Stability against breakup of a negative biexciton with hole mass 8 and electron mass 1 in a plane

Five point charges move in a continuous plane, with H = Σ pᵢ²/2mᵢ + Σᵢ<ⱼ qᵢqⱼ/rᵢⱼ and ħ = 1. Particles 1 to 5 have charges +1, +1, −1, −1, −1 and masses 8, 8, 1, 1, 1. E is the bottom of the spectrum, at zero total momentum. No exclusion principle is imposed, as if identical particles were bosons or all had different internal states. Labels such as 13 name groups of particles. Is there a bound state, and by how much?

All bounds are rounded outwards (lower ones down, upper ones up). Percentages come from the printed numbers and, except the first trial function's, are rounded down.

By the HVZ theorem the continuum starts at the lowest breakup into two fragments. A trial energy proves binding only against lower bounds on those. A fragment with no attraction counts as 0, and a pair with attraction −g/r and ν = 1/mᵢ + 1/mⱼ has −2g²/ν. Triples are bounded below by a verified local energy (Barta) or by their pairs, and quadruples by a splitting into triples. Upper bounds come from Gaussians or from their own breakups. Rounded outwards:
13, 14, 15, 23, 24, 25: g = 1, ν = 1.125, energy [−1.7778, −1.7777]
123, 124, 125: [−2.1492, −2.1384], at least 20% below its pair 13
134, 135, 145, 234, 235, 245: [−1.9989, −1.9833], at least 11% below its pair 13
1234, 1235, 1245: [−5.0378, −4.0986]
1345, 2345: [−2.6733, −1.9833]

The breakups, up to symmetry, are:
fragments | their charges | energy
1234 + 5 | 0, −1 | [−5.0378, −4.0986]
134 + 25 | −1, 0 | [−3.7767, −3.7610]
123 + 45 | +1, −2 | [−2.1492, −2.1384]
1345 + 2 | −2, +1 | [−2.6733, −1.9833]
345 + 12 | −3, +2 | 0
The lowest is 1234 + 5.

A first trial function is exp(−Σ aᵢⱼrᵢⱼ²), with a₁₃ = a₁₄ = a₁₅ = a₂₃ = a₂₄ = a₂₅ = 0.34 and the rest zero. Its kinetic energy is Σaν ≈ (6 × 0.34 × 1.125) ≈ 2.30. Each ⟨1/r⟩ is √(2π/Ω), where Ω is the pair's resistance in a network of conductances aᵢⱼ: Ω₁₂ = 1.961, Ω₁₃ = Ω₁₄ = Ω₁₅ = Ω₂₃ = Ω₂₄ = Ω₂₅ = 1.961, Ω₃₄ = Ω₃₅ = Ω₄₅ = 2.941. The potential energy is 1.790 − 6 × 1.790 + 3 × 1.462 ≈ −4.56. The total, about −2.26, is 55% short of −5.0378.

Sums of such Gaussians, symmetrized and with every aᵢⱼ locally optimized as a random search adds terms, under a growing cap on their widths, give in ball arithmetic the upper bounds U. Margins are relative, and rounded down.
Gaussians | U | margin below −5.0378 | below −4.0986 (no proof) | seconds
1 | −3.67 | −27.2% | −10.5% | 0.03
4 | −4.37 | −13.3% | 6.62% | 0.2
12 | −4.56 | −9.49% | 11.2% | 0.9
35 | −4.5977 | −8.74% | 12.1% | 2.7
100 | −4.6034 | −8.63% | 12.3% | 10
300 | −4.6040 | −8.62% | 12.3% | 51

The best U is 0.51 below the fragments' own upper bound, but two upper bounds prove nothing. Binding stays unproved until 1234 + 5 can be shown to lie above −4.6040. A separate splitting of H into triples gives E ≥ −7.538, so the binding energy is at most 3.44.

In the last trial state (⟨1/r⟩ is rounded so as to raise the energy, and ⟨r⟩ is uncertified):
pairs | qᵢqⱼ | ⟨1/r⟩ | ⟨r⟩ | ⟨r⟩ of the pair alone
12 | +1 | 1.8654 | 0.706 | –
13, 14, 15, 23, 24, 25 | −1 | 2.5415 | 0.812 | 0.563
34, 35, 45 | +1 | 1.3919 | 1.16 | –